Anticommuting sets for a compass model in a field on a triangle

Each site has a spin ½ with Pauli matrices X, Y, Z, and a string is a product of these. Enclose the lowest eigenvalue E₀ of
  (a) H = −Z₁Z₂ − X₁X₃ − Y₂Y₃ − X₁ − X₂ − X₃
  (b) H = −Z₁Z₂ − Y₁Y₃ − X₂X₃ − 2X₁ − 2X₂ − 2X₃

Bounds are rounded outwards (lower ones down, upper ones up). Percentages come from the rounded numbers as printed.

(a) Giving each term its own lowest eigenvalue, E₀ ≥ −6. These terms anticommute:
  Z₁Z₂ with X₁X₃, Y₂Y₃, X₁, X₂
  X₁X₃ with Y₂Y₃
  Y₂Y₃ with X₂, X₃
A sum Σ aP of mutually anticommuting strings squares to Σ a², so it is at least −√(Σ a²). Splitting the terms into such groups,
  −Z₁Z₂ − X₁X₃ − Y₂Y₃ ≥ −√(1 + 1 + 1) = −√3
  −X₁ − X₂ − X₃ ≥ −3 (term by term)
and E₀ ≥ −3 − √3 ≥ −4.7321.

Putting a = ⟨P⟩ gives Σ⟨P⟩² ≤ 1 on any such set. These inequalities can be added with weights, even where the sets overlap. The weighted sets
  1 × {Z₁Z₂, X₁}
  1 × {Z₁Z₂, X₁X₃, Y₂Y₃}
  1 × {Z₁Z₂, Y₂Y₃, X₂}
  1 × {Y₂Y₃, X₃}
add up to 3⟨Z₁Z₂⟩² + ⟨X₁X₃⟩² + 3⟨Y₂Y₃⟩² + ⟨X₁⟩² + ⟨X₂⟩² + ⟨X₃⟩² ≤ 4. By Cauchy–Schwarz, with each squared coupling divided by its coefficient in that sum,
  ⟨H⟩² ≤ 4·(1/3 + 1 + 1/3 + 1 + 1 + 1) = 56/3,
so E₀ ≥ −2√42/3 ≥ −4.3205.

For an upper bound, take the state (unnormalized, with Z = 1 on ↑):
  3|↑↑↑⟩ + 4|↑↑↓⟩ + 3|↑↓↑⟩ + 2|↑↓↓⟩ + 2|↓↑↑⟩ + 3|↓↑↓⟩ + 4|↓↓↑⟩ + 3|↓↓↓⟩ on sites 1, 2 and 3, with ⟨X₁⟩ = ⟨X₃⟩ = 18/19, ⟨X₂⟩ = ⟨X₁X₃⟩ = 17/19, ⟨Z₁Z₂⟩ = ⟨Y₂Y₃⟩ = 6/19
This gives ⟨H⟩ = −6/19 − 17/19 − 6/19 − 18/19 − 17/19 − 18/19 = −82/19 ≤ −4.3157.

Hence −4.3205 ≤ E₀ ≤ −4.3157, a gap of 0.11% of the trial energy's depth below the spectrum's mean (at 0). Numerically (uncertified) E₀ ≈ −4.31662, so the lower bound has 81% of the slack. In the numerical ground state the sets have Σ⟨P⟩² ≈ 1.00, 1.00, 1.00, 1.00. Equality in the bound would need, among other things, ⟨X₁X₃⟩ ≈ 0.93 and ⟨X₂⟩ ≈ 0.93, where that state has 0.90 and 0.90.

(b) Term by term, E₀ ≥ −9. These terms anticommute:
  Z₁Z₂ with Y₁Y₃, X₂X₃, X₁, X₂
  Y₁Y₃ with X₂X₃, X₁, X₃
Grouping the terms,
  −2X₁ − Z₁Z₂ − Y₁Y₃ ≥ −√(4 + 1 + 1) = −√6
  −2X₂ − 2X₃ − X₂X₃ ≥ −5 (term by term)
and E₀ ≥ −5 − √6 ≥ −7.4495.

The weighted sets
  2 × {Z₁Z₂, X₂}
  2 × {Z₁Z₂, Y₁Y₃, X₁}
  1 × {Z₁Z₂, Y₁Y₃, X₂X₃}
  2 × {Y₁Y₃, X₃}
add up to 5⟨Z₁Z₂⟩² + 5⟨Y₁Y₃⟩² + ⟨X₂X₃⟩² + 2⟨X₁⟩² + 2⟨X₂⟩² + 2⟨X₃⟩² ≤ 7. By Cauchy–Schwarz,
  ⟨H⟩² ≤ 7·(1/5 + 1/5 + 1 + 4/2 + 4/2 + 4/2) = 259/5,
so E₀ ≥ −7.1973.

For an upper bound, take the state:
  5|↑↑↑⟩ + 6|↑↑↓⟩ + 4|↑↓↑⟩ + 5|↑↓↓⟩ + 5|↓↑↑⟩ + 4|↓↑↓⟩ + 6|↓↓↑⟩ + 5|↓↓↓⟩ on sites 1, 2 and 3, with ⟨X₁⟩ = ⟨X₂X₃⟩ = 49/51, ⟨X₂⟩ = ⟨X₃⟩ = 50/51, ⟨Y₁Y₃⟩ = ⟨Z₁Z₂⟩ = 10/51
This gives ⟨H⟩ = −10/51 − 10/51 − 49/51 − 2·(49/51) − 2·(50/51) − 2·(50/51) = −367/51 ≤ −7.1960.

Hence −7.1973 ≤ E₀ ≤ −7.1960, a gap of 0.018% of the trial energy's depth below the spectrum's mean (at 0). Numerically E₀ ≈ −7.19615, so the lower bound has 88% of the slack.